Order of two Bloch levels at Γ in a tetragonal lattice with space group P4₁2₁2

A particle in the infinite continuum has H = −∇² + V, with

V = 0.2 C₁ − 0.1 C₂
C₁ = sin x cos z + sin x sin z + sin y cos z − sin y sin z
C₂ = cos x cos 2z + cos y cos 2z

The coordinates are the phases bᵢ·r of the cell's reciprocal basis, so ∇² = ∂x² + ∂y² + 0.75∂z², with energies in units of ħ²b₁²/2m. Reciprocal vectors G = (h, j, l) have integer entries, and |G|² = h² + j² + 0.75l².

At Bloch vector k = (0, 0, 0), sector A is even under (x, y, z) → (−y + π, x + π, z + π/2), and odd under (−x + π, y + π, −z + π/2). Sector B is even under (−y, −x, −z + π), and odd under (−y + π, x + π, z + π/2). Bound their lowest levels, E_A and E_B, and Δ = E_B − E_A.

Bounds are rounded outwards (lower ones down, upper ones up), and each term in a sum's upper bound is rounded up. Percentages, and bounds on Δ for this V, come from the printed numbers.

Term by term V ≥ −(0.2×4 + 0.1×2) = −1, and subdividing the cell proves V ≥ v = −0.448.

Sector A has symmetrized waves of kinetic energy 1, 1.75, 2.75, …, of which four are needed.

function | kinetic energy t | mean square
f₁ = cos x − cos y | 1 | 1
f₂ = sin(x + y) sin z + sin(x − y) cos z | 2.75 | 1/2
f₃ = sin 2x cos z + sin 2x sin z − sin 2y cos z + sin 2y sin z | 4.75 | 1
f₄ = cos 2x cos 2z − cos 2y cos 2z | 7 | 1/2

C₁f₁ = −f₂ + (1/2) f₃
C₂f₁ = (1/2) f₄
Vf₁ = −0.2 f₂ + 0.1 f₃ − 0.05 f₄

So f₁ has energy θ = 1, and squared couplings (after normalization) w₂ = 0.2²/2 = 0.02, w₃ = 0.1² = 0.01 and w₄ = 0.05²/2 = 0.00125. W = V − v is nonnegative with mean 0.448 in f₁, so Cauchy–Schwarz gives W ≥ |Wf₁⟩⟨Wf₁|/⟨f₁, Wf₁⟩ (Aronszajn). This rank-one term lifts the lowest level of −∇² + v from 0.552 to at least E, for any E between that and the next level, 1.302, at which Σ w/(t + v − E) ≤ 0.448²/(E − 0.552) − 0.448. At E = 0.982 the left side is 0.02/1.32 + 0.01/3.32 + 0.00125/5.57 ≤ 0.0152 + 0.0031 + 0.0003 = 0.0186 and the right is at least 0.0187, so E_A ≥ 0.982. V averages 0 in f₂, so f₁ + u f₂ has energy (1 − 0.2 u + 1.375 u²)/(1 + 0.5 u²), and u = 0.11 gives E_A ≤ 0.989.

Sector B starts at t = 1, 1.75, 2, …, of which six are needed.

function | t | mean square
g₁ = cos x + cos y | 1 | 1
g₂ = sin(x + y) cos z + sin(x − y) sin z | 2.75 | 1/2
g₃ = cos 2z | 3 | 1/2
g₄ = sin 2x cos z + sin 2x sin z + sin 2y cos z − sin 2y sin z | 4.75 | 1
g₅ = cos x cos y cos 2z | 5 | 1/8
g₆ = cos 2x cos 2z + cos 2y cos 2z | 7 | 1/2

C₁g₁ = g₂ + (1/2) g₄
C₂g₁ = g₃ + 2 g₅ + (1/2) g₆
Vg₁ = 0.2 g₂ − 0.1 g₃ + 0.1 g₄ − 0.2 g₅ − 0.05 g₆

Here θ = 1, and w₂ = 0.2²/2 = 0.02, w₃ = 0.1²/2 = 0.005, w₄ = 0.1² = 0.01, w₅ = 0.2²/8 = 0.005 and w₆ = 0.05²/2 = 0.00125. Now W has mean 0.448, and E = 0.977 lies between 0.552 and 1.302. The sum is 0.02/1.325 + 0.005/1.575 + 0.01/3.325 + 0.005/3.575 + 0.00125/5.575 ≤ 0.0151 + 0.0032 + 0.0031 + 0.0014 + 0.0003 = 0.0231, against 0.448²/0.425 − 0.448 ≥ 0.0242, so E_B ≥ 0.977. V averages 0 in g₂, so g₁ + u g₂ has energy (1 + 0.2 u + 1.375 u²)/(1 + 0.5 u²), and u = −0.11 gives E_B ≤ 0.989.

So far −0.012 ≤ Δ ≤ 0.007, which leaves the order open. Now let P project on a sector's n functions of least kinetic energy, listed above or not. Ritz's upper bound ignores the rest. Schur's lower bound keeps the couplings to them, but lowers V to −0.448 among them. Aronszajn's lowers W = V + 0.448 ≥ 0 to WP(PWP)⁻¹PW, and also bounds the second level, which Temple's inequality needs.

sector | n | Ritz (upper) | Schur | Aronszajn | Temple | (upper − best lower)/splitting | time
A | 1 | 1.000 | 0.981 | 0.982 | 0.896 | 475% | 4 ms
A | 3 | 0.9887 | 0.9853 | 0.9853 | 0.9734 | 90% | 4 ms
A | 7 | 0.98598 | 0.98572 | 0.98572 | 0.98412 | 6.9% | 4 ms
A | 16 | 0.9857428 | 0.9857413 | 0.9857413 | 0.9857241 | 0.040% | 5 ms
A | 38 | 0.98574145 | 0.98574143 | 0.98574143 | 0.98574132 | 0.00053% | 7 ms
B | 1 | 1.000 | 0.977 | 0.978 | 0.863 | 581% | 4 ms
B | 3 | 1.000 | 0.976 | 0.978 | 0.933 | 581% | 4 ms
B | 7 | 0.9835 | 0.9817 | 0.9817 | 0.9734 | 48% | 4 ms
B | 16 | 0.9819598 | 0.9819548 | 0.9819548 | 0.9818825 | 0.13% | 5 ms
B | 36 | 0.98195516 | 0.98195502 | 0.98195502 | 0.98195219 | 0.0037% | 7 ms

Hence −0.00378643 ≤ Δ ≤ −0.00378627, and B is lower. Among all the levels at this k (uncertified), E_A is band 5 and E_B is band 4.

First-order perturbation theory gives Δ = 0, missing the splitting. Second order gives 1 − 0.02/1.75 − 0.01/3.75 − 0.00125/6 ≈ 0.9856964 for A, which is provably too low, by about 1.2% of |Δ|. For B it gives 1 − 0.02/1.75 − 0.005/2 − 0.01/3.75 − 0.005/4 − 0.00125/6 ≈ 0.9819464, which is provably too low, by about 0.23% of |Δ|.

With λV in place of V, the two unrounded second-order sums predict Δ ≈ −0.00375 λ².

λ | predicted | certified Δ
−1 | −0.00375 | [−0.00379, −0.00378]
0.25 | −0.000234 | [−0.000235, −0.000234]
0.5 | −0.000938 | [−0.000940, −0.000939]
1 | −0.00375 | [−0.00379, −0.00378]
2 | −0.0150 | [−0.0158, −0.0157]
4 | −0.0600 | [−0.0834, −0.0833]